Stark shift of performic acid at 100 kV/cm

Treat performic acid (SMILES O=COO), with the dihedrals O–C–O–O near 0° and C–O–O–H near 0°, as a rigid rotor with principal axes a, b and c, ignoring nuclear spin and any torsion or inversion (whose tunnelling can average away a component of a real dipole). Its calculated dipole (B3LYP/def2-SVPD) is 0.89 D along the a axis and 1.11 D along the b axis. With no angular momentum about the field, a state is a function of the field's direction n = (x, y, z) in the frame (a, b, c). In GHz, with its rounded rotational constants, a coupling of 0.5034 per D·kV/cm and L = −i n×∇ on the unit sphere,

H = 20.6 L_x² + 7.63 L_y² + 5.57 L_z² − 44.8x − 55.9y.

Bound its lowest eigenvalue E, and how well 100 kV/cm orients the dipole. All claims are about this model, not about experiment.

Bounds, including derived ones and any figure marked "at least", are rounded outwards (lower ones down, upper ones up), and the field term's minimum is rounded down. Gaps and percentages come from the printed bounds.

The field term alone gives E ≥ −71.6370. To use the kinetic energy, take Barta's bound E ≥ min Hψ/ψ with ψ = exp(k·n). The linear part of this local energy is (13.2k_x − 44.8)x + (26.17k_y − 55.9)y, when k_z = 0, and the rest is −20.6(n×k)_x² − 7.63(n×k)_y² − 5.57(n×k)_z². Cancelling the linear part, with k ≈ (3.39, 2.14, 0), proves E ≥ −182, worse than before. The better choice k = (1.1, 0.96, 0) has

Hψ/ψ ≈ −30.28x − 30.777y − 5.133x² + 11.764xy − 6.74y² − 28.217z².

Add 28.22(x² + y² + z² − 1), which is zero, and complete the squares:

23.09(x + 0.2548y − 0.6558)² + 19.98(y − 0.5771)² + 0.00274z² − 44.803.

Done in exact fractions, this gives E ≥ −44.81.

From above, k = (1.4, 1.26, 0) has |⟨n⟩| = coth 2|k| − 1/(2|k|) = 0.735608, with |k| = 1.88351, and energy (0.735608/1.88351)(6.6·1.4² + 13.085·1.26² − 44.8·1.4 − 55.9·1.26). Hence E ≤ −38.83.

For a convergent ladder, keep the spherical harmonics up to J, and within the rest replace the field term by its minimum, about −71.6370. That lowers H and leaves only shell J + 1 coupled; higher shells lie above 5.57(J + 2)(J + 3) − 71.6370. At J = 0 the coupled levels solve E = −44.8²/[3(−58.44 − E)] − 55.9²/[3(−45.47 − E)], the rest of shell 1 lies at −43.41, and the bound is the least of all these.

J | lower | Ritz (upper) | gap/|E| | time
0 | −76 | 0 | 194% | 4 ms
1 | −53 | −32 | 54% | 5 ms
2 | −40.1 | −38.4 | 4.3% | 5 ms
3 | −39.219 | −39.159 | 0.15% | 6 ms
4 | −39.1958 | −39.1943 | 0.0038% | 6 ms
5 | −39.195376 | −39.195355 | 5.4×10⁻⁵% | 8 ms
6 | −39.195372 | −39.195370 | 5.1×10⁻⁶% | 9 ms

So the exponentials miss E by 14% from below and 0.93% from above, and the ladder passes them at J = 2 and J = 3. Second-order perturbation theory, −(44.8²/13.2 + 55.9²/26.17)/3 = −90.5, is too low by at least 51. Harmonic libration about the field, with quanta 28.25 and 47.17, gives half their sum less 71.6370, or −33.93, too high by at least 5.2. Taken alone, the dipole along a gives [−23.939, −23.938] and the dipole along b gives [−24.959, −24.958]; their sum is too low by at least 9.7.

E is concave in the field, and its slope against the relative field is −√(44.8² + 55.9²)⟨cos⟩, for the angle between dipole and field. At 99 and 101 kV/cm it is at least −38.67066 and −39.72107, against at most −39.19537 midway. So (−38.67066 + 39.19537)/0.01 ≤ √(44.8² + 55.9²)⟨cos⟩ ≤ (−39.19537 + 39.72107)/0.01, and for performic acid ⟨cos⟩ lies in [0.7324, 0.7339]. The last Ritz state has ⟨n⟩ = (0.551, 0.498, 0), uncertified, for a dipole along (0.625, 0.78, 0). The next eigenvalue of this H, 13.2 above E without a field, lies in [−7.815954, −7.815947] by the last row's matrices, which is 31.3794 to 31.3795 above it.

Gaps and ratios use the printed bounds unless stated. Intermediate decimals and uncertified values are each rounded from full precision. The comparisons with E use the table's best bounds, which are tighter than the worked exponentials'.